Two coupled potential curves

(a) A particle on the line with two internal states has H = −d²/dx² + [[V₁, C], [C, V₂]] (ħ²/2m = 1), with V₁ = x² + 4x, V₂ = 4x² − x and C = x/2. Enclose its lowest energy E₀.
(b) As in (a), with V₂ = 4x² − x + 1.

Bounds are rounded outwards (lower ones down, upper ones up). Gaps and percentages come from the rounded numbers as printed.

(a) Each channel obeys −d²/dx² ≥ W′ − W² with a W of its own. So with Uᵢ = Vᵢ + Wᵢ′ − Wᵢ², H ≥ E if U₁ > E and (U₁ − E)(U₂ − E) ≥ C² everywhere.

Take W₁ = W₂ = 5x/6 + 5/3, and E = −13/4. Then
  U₁ − E = 11x²/36 + 11x/9 + 47/36 = (11/36)(x + 2)² + 1/12
  U₂ − E = 119x²/36 − 34x/9 + 47/36
  (U₁ − E)(U₂ − E) − C² = 1309x⁴/1296 + 935x³/324 − 11x²/72 − 1081x/324 + 2209/1296 = (x + 2)²[(1309/1296)(x − 4/7)² + 97/3024] + (1/16)(x − 4/3)² + 7/48
so E₀ ≥ −13/4 = −3.25.

Take W₁ = x + 2 and W₂ = 0, and E = −37/12. Then
  U₁ − E = 1/12
  U₂ − E = 4x² − x + 37/12
  (U₁ − E)(U₂ − E) − C² = x²/12 − x/12 + 37/144 = (1/12)(x − 1/2)² + 17/72
so E₀ ≥ −37/12 > −3.0834.

Upper bound. Put exp(−a(x − bᵢ)²/2) in channel i, with overlap exp(−a(b₁ − b₂)²/4). For a = 1, b₁ = −2 and b₂ = −2, the channels' energies are 1/2 + 1/2 − 4 = −3 and 1/2 + 2 + 18 = 41/2, and their coupling is −1. So E₀ ≤ 35/4 − √((47/4)² + 1) = 35/4 − 5√89/4 < −3.0424.

So −3.0834 ≤ E₀ ≤ −3.0424, a gap of 4.1% of the height above the lower adiabatic curve's minimum (1.00). Numerically (uncertified) E₀ ≈ −3.04365. On the same scale the lower bounds −3.2500 and −3.0834 miss it by 21% and 4.0%, and the upper by 0.13%.

(b) Take W₁ = x + 2 and W₂ = 0, and E = −37/12. Then
  U₁ − E = 1/12
  U₂ − E = 4x² − x + 49/12
  (U₁ − E)(U₂ − E) − C² = x²/12 − x/12 + 49/144 = (1/12)(x − 1/2)² + 23/72
so E₀ ≥ −37/12 > −3.0834.

For a = 1, b₁ = −2 and b₂ = −2, the channels' energies are 1/2 + 1/2 − 4 = −3 and 1/2 + 2 + 19 = 43/2, and their coupling is −1. So E₀ ≤ 37/4 − √((49/4)² + 1) = 37/4 − √2417/4 < −3.0407.

So −3.0834 ≤ E₀ ≤ −3.0407, a gap of 4.3% of the height above the lower adiabatic curve's minimum (1.00). Numerically (uncertified) E₀ ≈ −3.04160. On the same scale the lower bound misses it by 4.2%, and the upper by 0.090%.